Saturation field of competing exchange on a bond-depleted body-centred cubic lattice, J = (1, 0.4, −2)

Spins 1/2 sit on an infinite body-centred cubic lattice with 1/12 of its bonds removed. Its 3D cell has three sites (A1, A2, B), and A2(0,0,−1) is A2 shifted by (0,0,−1) cells. Each cell's eleven bonds form three symmetry classes:
class 1, J₁ = 1: A1–A2, A1–A2(0,0,−1), A1–A2(0,−1,−1) (making sheets)
class 2, J₂ = 0.4: A1–B, A1–B(0,−1,0), A1–B(0,−1,−1), A2–B(1,0,0), A2–B(1,−1,0), A2–B(1,0,1) (making sheets)
class 3, J₃ = −2: A1–A1(1,0,0), A2–A2(1,0,0) (making chains)
H = Σ J Sᵢ·Sⱼ − h Σ Sᶻᵢ counts each bond once, with ħ = 1. Bound h*, the least h at which the fully polarized state is a ground state.

Bounds are rounded outwards (lower ones down, upper ones up), and a tiny safety margin can shift even round values. Gaps come from the printed bounds.

Let p₁, p₂, p₃ average the singlet projector Π = 1/4 − S·S by class, and n average ν = 1/2 − Sᶻ. A cell's energy exceeds the polarized state's by −3p₁ − 2.4 p₂ + 4p₃ + 3hn. Since 0 ≤ Πᵢⱼ ≤ νᵢ + νⱼ, and the antiferromagnetic couplings sum to 4.2 at A1 and 2.4 at B, h* ≤ 4.2.

Give a magnon, or one flipped spin, the amplitudes u = 1, −1, 0 on A1, A2, B in every cell. A bond's Π is then (Δu)²/2, and by class Σ(Δu)² is 3 × 2² = 12, 6 × 1² = 6 and 0. So h* ≥ (12 + 0.4 × 6)/(2 × 2) = 18/5 = 3.6.

A search for compact bound states of two, three or four magnons found none that beats one magnon.

Spread the coefficients of −3p₁ − 2.4 p₂ + 4p₃ + 3hn over a cluster to make an operator W, perhaps with added terms whose weights cancel over equivalent places. If W ≥ 0, then summing its symmetry copies shows that no state lies below the polarized one, so h* ≤ h. Here is one of 12 clusters tried with tuned weights, the best trade-off of bound and simplicity in its size range:
I, a square with two of its 22 neighbours: A1, A2, A2(1,0,0), A1(1,0,0), B(1,0,0), B(1,−1,0)
The table has the best h at which a search by Newton's method certified each, to 0.001, with the number of free weights in brackets.
cluster | sites | equal weights | tuned weights | added pair terms | added three-site terms | gap relative to 3.600 | seconds
I | 6 | 3.652 | 3.601 (1) | none free | none free | 0.028% | 1

At h = 3.61, number the sites of I from 1 to 6 and share out these weights evenly:
Π, class 1, total −3: −3 over 1–2, 3–4
Π, class 2, total −2.4: −2.4 over 2–5, 2–6, 4–5, 4–6
Π, class 3, total 4: 4 over 1–4, 2–3
ν, A sites, total 7.22: 3 over 1, 3; 4.22 over 2, 4
ν, B sites, total 3.61: 3.61 over 5, 6
With 1 to 6 flipped spins, W's lowest levels are 0.0050, 0.43, 2.2, 3.9, 7.1, 11. Interval Cholesky factorization proves W ≥ 0.0049 outside the polarized state, where it vanishes, so h* ≤ 3.61. The table's 3.601 comes from a separate certificate at that h, with the weights tuned to seven decimals.

The best upper bound is the table's entry for I with tuned weights, whose certificate isn't printed. So 3.600 ≤ h* ≤ 3.601. The two sides are only 0.001 apart.